How much do the electrons of Pm³⁺ repel?

The promethium ion Pm³⁺ has 58 electrons and a fixed nucleus, with H = Σᵢ(−½∇ᵢ² − 61/rᵢ) + W (continuum, nonrelativistic, atomic units), where W sums 1/rᵢⱼ over 1653 pairs. Bound ⟨W⟩ and ⟨Σ1/rᵢ⟩ in an exact ground state, of energy E.

Bounds are rounded outwards (lower ones down, upper ones up). The gap and percentages come from the printed numbers.

The Hartree–Fock determinant [Xe] 4f⁴ ⁵I gives E ≤ −9653. So for any number t, a lower bound L on H + tW gives, in the ground state, t⟨W⟩ ≥ L − E ≥ L + 9653. Smearing the 58 electrons to Gaussians of width s lowers their repulsion, and their difference from a screening charge (charges q shaped like exp(−r²/a²)) has a positive Coulomb energy. Dropping that square gives Onsager's inequality W ≥ Σᵢu(rᵢ) − D, with u(r) = maxₛ[Σq erf(r/√(a² + s²))/r − 1/(√(2π)s)] and D = ΣΣqq′/√(π(a² + a′²)). That leaves independent electrons, whose lowest levels we add up. At t = 0, (q, a) = (3.7, 0.035), (13.9, 0.13), (20.8, 0.37), (19, 0.97) gives D ≤ 3676.27 (the unrounded sum of self-energies near 156, 593, 466, 148 and cross terms near 431, 234, 81.7, 832, 304, 430). At a few radii, with one term for each Gaussian and the smeared electron's self-energy last, adding the terms as rounded:

r | best s | u(r) | screened charge 61 − ru
0.01 | 0.018 | 104 + 119 + 63 + 22 − 22 = 286 | 58.1
0.03 | 0.021 | 87 + 117 + 63 + 22 − 19 = 270 | 52.9
0.1 | 0.043 | 36.6 + 97.1 + 61.5 + 22.0 − 9.3 = 207.9 | 40.2
0.3 | 0.10 | 12.3 + 45.9 + 50.7 + 21.3 − 4.0 = 126.2 | 23.1
1 | 0.33 | 3.70 + 13.90 + 20.71 + 15.82 − 1.21 = 52.92 | 8.1
3 | 1.2 | 1.23 + 4.63 + 6.93 + 6.30 − 0.33 = 18.76 | 4.7

Lower bounds on the filled levels of −½∇² − 61/r + u are 1s² −1586.61, 2s² −254.68, 2p⁶ −243.06, 3s² −57.81, 3p⁶ −52.45, 3d¹⁰ −42.19, 4s² −13.05, 4p⁶ −10.93, 4d¹⁰ −7.09, 5s² −3.00, 4f⁴ −2.37, 5p⁶ −2.37, so E ≥ −6185.44 − 3676.27 ≥ −9862. That gap, 209 or 2.2% of the upper bound's size, gets divided by t, so t can't be small, while a large t distorts the atom.

The ground state's kinetic energy is |E| (virial theorem), so rescaling it gives the sharper 2|E| − t⟨W⟩ ≤ 2√(|E||L|). As |E| − √(|E||L|) grows with |E| here, 9653 may stand for |E|. The table shows both versions.

t | L | ⟨W⟩, plain | ⟨W⟩, rescaled
−1 | −14652 | ≤ 4999 | ≤ 4480
−0.95 | −14358 | ≤ 4953 | ≤ 4463
−0.7 | −12968 | ≤ 4736 | ≤ 4387
−0.5 | −11957 | ≤ 4608 | ≤ 4362
−0.3 | −11039 | ≤ 4620 | ≤ 4466
−0.2 | −10617 | ≤ 4820 | ≤ 4706
−0.1 | −10222 | ≤ 5690 | ≤ 5609
0.1 | −9537 | ≥ 1160 | ≥ 1163
0.2 | −9246 | ≥ 2035 | ≥ 2056
0.3 | −8981 | ≥ 2240 | ≥ 2280
0.5 | −8525 | ≥ 2256 | ≥ 2326
0.7 | −8146 | ≥ 2152 | ≥ 2244
1 | −7683 | ≥ 1970 | ≥ 2082

At t = −0.5, with u and D multiplied by 0.5, (q, a) = (1.6, 0.023), (6.3, 0.068), (15.5, 0.17), (34.4, 0.39) gives 0.5D ≤ 2582.90 (the unrounded sum of self-energies near 22.2, 116, 282, 605 and cross terms near 79.2, 81.6, 79.5, 301, 309, 707) and, per electron, the lower bounds 1s² −1698.05, 2s² −337.61, 2p⁶ −330.97, 3s² −114.47, 3p⁶ −110.94, 3d¹⁰ −104.23, 4s² −52.05, 4p⁶ −50.25, 4d¹⁰ −46.84, 4f¹² −42.15, so H + tW ≥ −9373.82 − 2582.90 ≥ −11957. Hence ⟨W⟩ ≤ 2(9653 − √(9653 × 11957))/(−0.5) ≤ 4362.

At t = 0.5, with u and D multiplied by 1.5, (q, a) = (2.1, 0.027), (7.4, 0.086), (18.5, 0.26), (13.5, 1) gives 1.5D ≤ 3390.59 (the unrounded sum of self-energies near 97.7, 381, 788, 109 and cross terms near 292, 252, 48.0, 846, 168, 409) and, per electron, the lower bounds 1s² −1521.37, 2s² −213.53, 2p⁶ −198.22, 3s² −36.72, 3p⁶ −30.56, 3d¹⁰ −18.86, 4s² −4.86, 4p⁶ −3.01, 4d¹⁰ −0.12, 5s² −0.07, 5p⁶ −0.01, 6s² −0.01, 7s² −0.01, so H + tW ≥ −5133.74 − 3390.59 ≥ −8525. Hence ⟨W⟩ ≥ 2(9653 − √(9653 × 8525))/0.5 ≥ 2326.

So 2326 ≤ ⟨W⟩ ≤ 4362, around the determinant's 3523. The width is 58% of that value and 9.7 times the energy gap, and rescaling removed 13% of the plain interval. The virial theorem also gives 61⟨Σ1/rᵢ⟩ = ⟨W⟩ + 2|E|, so ⟨Σ1/rᵢ⟩ is between (2326 + 19306)/61 ≥ 354 and (4362 + 19724)/61 ≤ 395. The determinant has 2 × 60.5 + 2 × 14.0 + 6 × 14.0 + 2 × 5.3 + 6 × 5.2 + 10 × 5.1 + 2 × 2.2 + 6 × 2.1 + 10 × 1.9 + 4 × 1.5 + 2 × 0.9 + 6 × 0.8 ≈ 374, subshell by subshell. The ratio of repulsion to nuclear attraction, ⟨W⟩/(⟨W⟩ + 2|E|), lies between 0.105 and 0.185.